Anticommutation bounds for Ising bonds with mixed axes on an offset stack of two triangles

With Pauli matrices X, Y, Z on 6 sites, H is the sum of
3XᵢXⱼ on i–j = 1–3, 2–3, 2–4, 3–5, 4–5, 4–6
ZᵢZⱼ on i–j = 1–2, 3–4, 5–6
Bound its lowest eigenvalue E₀.

Bounds, including those on the stars' eigenvalues, are rounded outwards (lower ones down, upper ones up). Percentages come from the printed bounds.

The 9 terms alone give E₀ ≥ −6×3 − 3×1 = −21. If strings P anticommute in pairs, (Σ cP)² = Σ c². Split H into such groups, and add up their minima:
  3X₁X₃ ≥ −3
  3X₂X₃ ≥ −3
  3X₂X₄ + Z₁Z₂ ≥ −√10
  3X₃X₅ + Z₃Z₄ ≥ −√10
  3X₄X₅ ≥ −3
  3X₄X₆ + Z₅Z₆ ≥ −√10
So E₀ ≥ −3×3 − 3×√10 ≥ −18.487.

Halving some terms between two groups does better:
  3X₁X₃ + 0.5Z₁Z₂ ≥ −√9.25
  3X₂X₃ + 0.5Z₃Z₄ ≥ −√9.25
  3X₂X₄ + 0.5Z₁Z₂ ≥ −√9.25
  3X₃X₅ + 0.5Z₅Z₆ ≥ −√9.25
  3X₄X₅ + 0.5Z₅Z₆ ≥ −√9.25
  3X₄X₆ + 0.5Z₃Z₄ ≥ −√9.25
So E₀ ≥ −6×√9.25 ≥ −18.249.

Or split H into stars, each with half of each of one site's bonds. Their lowest eigenvalues are at least −1.582 for {1,6}, −3.042 for {2,5} and −4.528 for {3,4}, so E₀ ≥ −18.304.

From above, take a stabilizer state with X₁X₃ = X₂X₃ = X₂X₄ = X₃X₅ = X₄X₆ = −1. Then X₄X₅ = X₂X₃·X₂X₄·X₃X₅ = −1. The other 3 terms average 0, as each anticommutes with one of these (Z₁Z₂ with X₁X₃, Z₃Z₄ with X₁X₃, Z₅Z₆ with X₃X₅). So E₀ ≤ −6×3 = −18.

Diagonalization certifies −18.15122 ≤ E₀ ≤ −18.15121. Relative to that upper bound, the groups are 0.54% off, the stars 0.84% and the stabilizer state 0.83%. A moment bound minimizes ⟨H⟩ requiring only ⟨O†O⟩ ≥ 0, for O in the span of 1 and:
  the 18 single Paulis (13 moments after symmetry): no gain over −21
  the 9 terms, knowing only which anticommute (Lovász): E₀ ≥ −18.249, 0.54% off
  the terms, with their true products (18 moments): E₀ ≥ −18.249, 0.54% off
  + all strings on a site or bond (53 moments): E₀ ≥ −18.208, 0.31% off
  + products of touching terms (59 moments): E₀ ≥ −18.15122, <0.001% off
  + products of any two terms (72 moments): E₀ ≥ −18.15122, <0.001% off

Uncertified means of each type of term:
term | Lovász | last relaxation | a ground state
XX | −0.986 | −0.991 | −0.991
ZZ | −0.164 | −0.105 | −0.105